Order of two Bloch levels at k = (0, 0, 1) in a body-centred tetragonal lattice with space group I4₁/amd

A particle in the infinite continuum has H = −∇² + V, with

V = 0.4 C₁ + 0.5 C₂
C₁ = cos x cos z − sin y sin z
C₂ = cos x sin y sin 2z

The coordinates are the phases bᵢ·r of the conventional cell's reciprocal basis, so ∇² = ∂x² + ∂y² + 0.25∂z², with energies in units of ħ²b₁²/2m. Reciprocal vectors G = (h, j, l) have integer entries with h + j + l even, and |G|² = h² + j² + 0.25l².

At Bloch vector k = (0, 0, 1), sector A is even under (x, y, z) → (−x, y, z) and (x, −y, −z), and odd under (x, y + π, −z). Sector B is even under (−x, y, z), and odd under (−y + π/2, x + π/2, −z + 3π/2). Bound their lowest levels, E_A and E_B, and Δ = E_B − E_A.

Bounds are rounded outwards (lower ones down, upper ones up). Percentages, and bounds on Δ for this V, come from the printed numbers.

Term by term V ≥ −(0.4×2 + 0.5×1) = −1.3, and subdividing the cell proves V ≥ v = −1.07.

Sector A has symmetrized waves of kinetic energy 1, 2, 2.25, …, of which ten are needed.

function | kinetic energy t | mean square
f₁ = cos y | 1 | 1/2
f₂ = cos y cos 2z | 2 | 1/4
f₃ = cos x cos y cos z | 2.25 | 1/8
f₄ = sin 2y sin z | 4.25 | 1/4
f₅ = cos 2x cos y | 5 | 1/4
f₆ = cos 2x cos y cos 2z | 6 | 1/8
f₇ = cos x sin 2y sin 2z | 6 | 1/8
f₈ = sin 2y sin 3z | 6.25 | 1/4
f₉ = cos 2x sin 2y sin z | 8.25 | 1/8
f₁₀ = cos 2x sin 2y sin 3z | 10.25 | 1/8

C₁f₁ = f₃ − (1/2) f₄
C₂f₁ = (1/2) f₇
Vf₁ = 0.4 f₃ − 0.2 f₄ + 0.25 f₇
C₁f₃ = (1/4) f₁ + (1/4) f₂ + (1/4) f₅ + (1/4) f₆ − (1/4) f₇
C₂f₃ = (1/8) f₄ + (1/8) f₈ + (1/8) f₉ + (1/8) f₁₀
Vf₃ = 0.1 f₁ + 0.1 f₂ + 0.0625 f₄ + 0.1 f₅ + 0.1 f₆ − 0.1 f₇ + 0.0625 f₈ + 0.0625 f₉ + 0.0625 f₁₀

So f₁ has energy θ = 1, and squared couplings (after normalization) w₃ = 0.4²/4 = 0.04, w₄ = 0.2²/2 = 0.02 and w₇ = 0.25²/4 = 0.015625. Orthogonal to f₁ and f₃, H ≥ t + v ≥ 2 − 1.07 = 0.93. So E = 0.904 is a lower bound if the Schur complement of H − E on f₁ and f₃ is nonnegative. Each other function lowers that by at most the product of its couplings over t + v − E, which leaves 1/2 × [[a, b], [b, c]], with
a = 0.096 − 0.02/2.276 − 0.015625/4.026 ≥ 0.0833
c = 0.3365 − 0.005/0.026 − (1/512)/2.276 − 0.005/3.026 − 0.005/4.026 − (1/512)/4.276 − (1/1024)/6.276 − (1/1024)/8.276 ≥ 0.1397
|b| = |0.1 + 0.00625/2.276 + 0.00625/4.026| ≤ 0.1043
As a > 0 and ac ≥ b², E_A ≥ 0.904. From above, f₁ + u f₃ has energy (1 + 0.2 u + 0.5625 u²)/(1 + 0.25 u²), and u = −0.31 gives E_A ≤ 0.969.

Sector B starts at t = 0.25, 1, 2, …, of which eight are needed.

function | t | mean square
g₁ = cos z + sin z | 0.25 | 1
g₂ = cos x − sin y | 1 | 1
g₃ = cos x cos 2z + sin y cos 2z | 2 | 1/2
g₄ = cos x sin 2z − sin y sin 2z | 2 | 1/2
g₅ = cos x sin y cos z + cos x sin y sin z | 2.25 | 1/4
g₆ = cos 2x cos z − cos 2y sin z | 4.25 | 1/2
g₇ = cos x sin y cos 3z − cos x sin y sin 3z | 4.25 | 1/4
g₈ = cos 2x sin y sin 2z + cos x cos 2y sin 2z | 6 | 1/4

C₁g₁ = (1/2) g₂ + (1/2) g₃ + (1/2) g₄
C₂g₁ = (1/2) g₅ − (1/2) g₇
Vg₁ = 0.2 g₂ + 0.2 g₃ + 0.2 g₄ + 0.25 g₅ − 0.25 g₇
C₁g₂ = (1/2) g₁ − g₅ + (1/2) g₆
C₂g₂ = −(1/2) g₄ + (1/2) g₈
Vg₂ = 0.2 g₁ − 0.25 g₄ − 0.4 g₅ + 0.2 g₆ + 0.25 g₈

Here θ = 0.25, and w₂ = 0.2² = 0.04, w₃ = 0.2²/2 = 0.02, w₄ = 0.2²/2 = 0.02, w₅ = 0.25²/4 = 0.015625 and w₇ = 0.25²/4 = 0.015625. Keeping g₁ and g₂, with E = 0.102 below 2 − 1.07:
a = 0.148 − 0.04/0.828 − 0.015625/1.078 − 0.015625/3.078 ≥ 0.0801
c = 0.898 − 0.03125/0.828 − 0.04/1.078 − 0.02/3.078 − 0.015625/4.828 ≥ 0.8134
|b| = |0.2 + 0.025/0.828 + 0.025/1.078| ≤ 0.2534
As a > 0 and ac ≥ b², E_B ≥ 0.102. From above, g₁ + u g₂ has energy (0.25 + 0.4 u + u²)/(1 + u²), and u = −0.25 gives E_B ≤ 0.200.

So far −0.867 ≤ Δ ≤ −0.704, which already puts B lower. Now let P project on a sector's n functions of least kinetic energy, listed above or not. Ritz's upper bound ignores the rest. Schur's lower bound keeps the couplings to them, but lowers V to −1.07 among them. Aronszajn's lowers W = V + 1.07 ≥ 0 to WP(PWP)⁻¹PW, and also bounds the second level, which Temple's inequality needs.

sector | n | Ritz (upper) | Schur | Aronszajn | Temple | (upper − best lower)/splitting | time
A | 1 | 1.00 | 0.86 | 0.87 | no bound | 16% | 5 ms
A | 3 | 0.969 | 0.952 | 0.953 | 0.922 | 2.0% | 4 ms
A | 7 | 0.9612 | 0.9556 | 0.9557 | 0.9381 | 0.68% | 4 ms
A | 17 | 0.956775 | 0.956738 | 0.956738 | 0.956449 | 0.0046% | 6 ms
A | 39 | 0.95674176 | 0.95674174 | 0.95674174 | 0.95674147 | 2.5×10⁻⁶% | 8 ms
B | 1 | 0.25 | −0.18 | −0.15 | −3.39 | 50% | 4 ms
B | 4 | 0.172 | 0.133 | 0.137 | 0.099 | 4.3% | 6 ms
B | 9 | 0.15096 | 0.15001 | 0.15005 | 0.14582 | 0.11% | 4 ms
B | 22 | 0.150180 | 0.150168 | 0.150168 | 0.150062 | 0.0015% | 7 ms

Hence −0.80657376 ≤ Δ ≤ −0.80656174, and B is lower. Among all the levels at this k (uncertified), E_A is shared by bands 3 and 4 and E_B is shared by bands 1 and 2.

First-order perturbation theory gives Δ = −0.75. Second order gives 1 − 0.04/1.25 − 0.02/3.25 − 0.015625/5 ≈ 0.95872 for A, which is provably too high, by about 0.25% of |Δ|. For B it gives 0.25 − 0.04/0.75 − 0.04/1.75 − 0.015625/2 − 0.015625/4 ≈ 0.16209, which is provably too high, by about 1.5% of |Δ|.

With λV in place of V, the two unrounded second-order sums predict Δ ≈ −0.75 − 0.04663 λ².

λ | predicted | certified Δ
−1 | −0.797 | [−0.784, −0.783]
0.25 | −0.753 | [−0.754, −0.753]
0.5 | −0.762 | [−0.764, −0.763]
1 | −0.797 | [−0.807, −0.806]
2 | −0.937 | [−0.978, −0.977]
4 | −1.50 | [−1.49, −1.48]